The spin of four strongly repelling electrons on a nine-dot piece of the triangular lattice

The dots, with one orbital each, lie on a triangular grid:

   1   2   3
 4   5   6   7
   8       9

The 15 nearest-neighbour bonds are 1–2–3, 4–5–6–7, 1–4, 1–5, 2–5, 2–6, 3–6, 3–7, 4–8, 5–8, 6–9 and 7–9. The Hamiltonian is H = −t Σ hᵢⱼ + U Σ nᵢ↑nᵢ↓, where hᵢⱼ = Σσ (c†ᵢσ cⱼσ + h.c.) hops along a bond. Here t = 1, so energies are in units of t.

This finite Hubbard model holds four electrons, and E(S) is its lowest energy with total spin S. Which spin does the ground state have at large U, and from which U on can that be proved?

Each U that suffices for the proof is rounded up, as are bounds marked ≤. Ratios come from the printed numbers.

The one-electron levels are −3.6392, −2.3028, −0.7736, 0, 0.3119, 1.1950, 1.3028, 1.9059 and 2. The fully polarized state fills the lowest four, for an energy of −6.7156 at any U. Let T be the hopping, P project on states with no doubly occupied dot, and Q = 1 − P. At U = ∞ only PTP is left.

S | multiplets in P | in Q | lowest of T | lowest of PTP
0 | 252 | 288 | −11.8840 | −8.3983
1 | 378 | 252 | −10.3548 | −7.8276
2 | 126 | 0 | −6.7156 | −6.7156

The singlet wins at U = ∞, and since that state feels no repulsion, its energy E* ≈ −8.3983 is an upper bound at every U. For another spin, let γ be the height of PTP above E*, and κ the depth of T below E*, so that Q(H − E*)Q ≥ U − κ. With B = QTP, the Schur complement shows that this spin lies above E* once U > κ + ‖B(PTP − E*)⁻¹B†‖, and more crudely once U > κ + ‖B‖²/γ. For S = 1 the crude value is about 1.9565 + 17.60/0.5707. Keeping all of QHQ gives the exact U at which the spin passes E*. Each value is rounded up and verified (0.4 s in all), and covers every larger U. S = 2 has no states in Q, and stays above E*.

S | κ | γ | ‖B‖² | U that suffices: crude | with the resolvent | with all of QHQ
1 | 1.9565 | 0.5707 | 17.60 | 32.8 | 25.9 | 19.7

So the ground state is a singlet for every U ≥ 19.7. The crude test asks for 1.66 times that, and the resolvent for 1.31 times. The singlet's own energy is lower at finite U, and an upper bound found at one U holds for all smaller U. Using it in place of E* extends the proof a step at a time.

from U | E(0) ≤ | first other spin to reach it | proved down to U
19.7 | −9.1897 | 1 | 5.51
5.51 | −10.2730 | 1 | 0.25
0.25 | −11.7677 | none | 0

Together these prove S = 0 for all U ≥ 0. Uncertified values of E(S) − E*, for the spins that depend on U, are:

U | S = 0 | S = 1
0.5 | −3.259 | −1.796
1 | −3.054 | −1.649
2 | −2.701 | −1.394
5 | −1.965 | −0.858
10 | −1.320 | −0.384
20 | −0.782 | 0.009
50 | −0.347 | 0.323

Other electron numbers N < 9 go the same way, where no spin has over 2600 multiplets.

N | E* | other S | κ | γ | ‖B‖² | U with the resolvent | with all of QHQ
2 | −6.2964 (S = 0) | 1 | −0.3544 | 0.3544 | 0.00 | 0 | 0
3 | −7.6787 (S = 1/2) | 3/2 | −0.9631 | 0.9631 | 0.00 | 0 | 0
5 | −7.9381 (S = 1/2) | 3/2 | 2.4167 | 0.5762 | 17.77 | 28.6 | 22.6
5 | the same | 5/2 | −1.5344 | 1.5344 | 0.00 | 0 | 0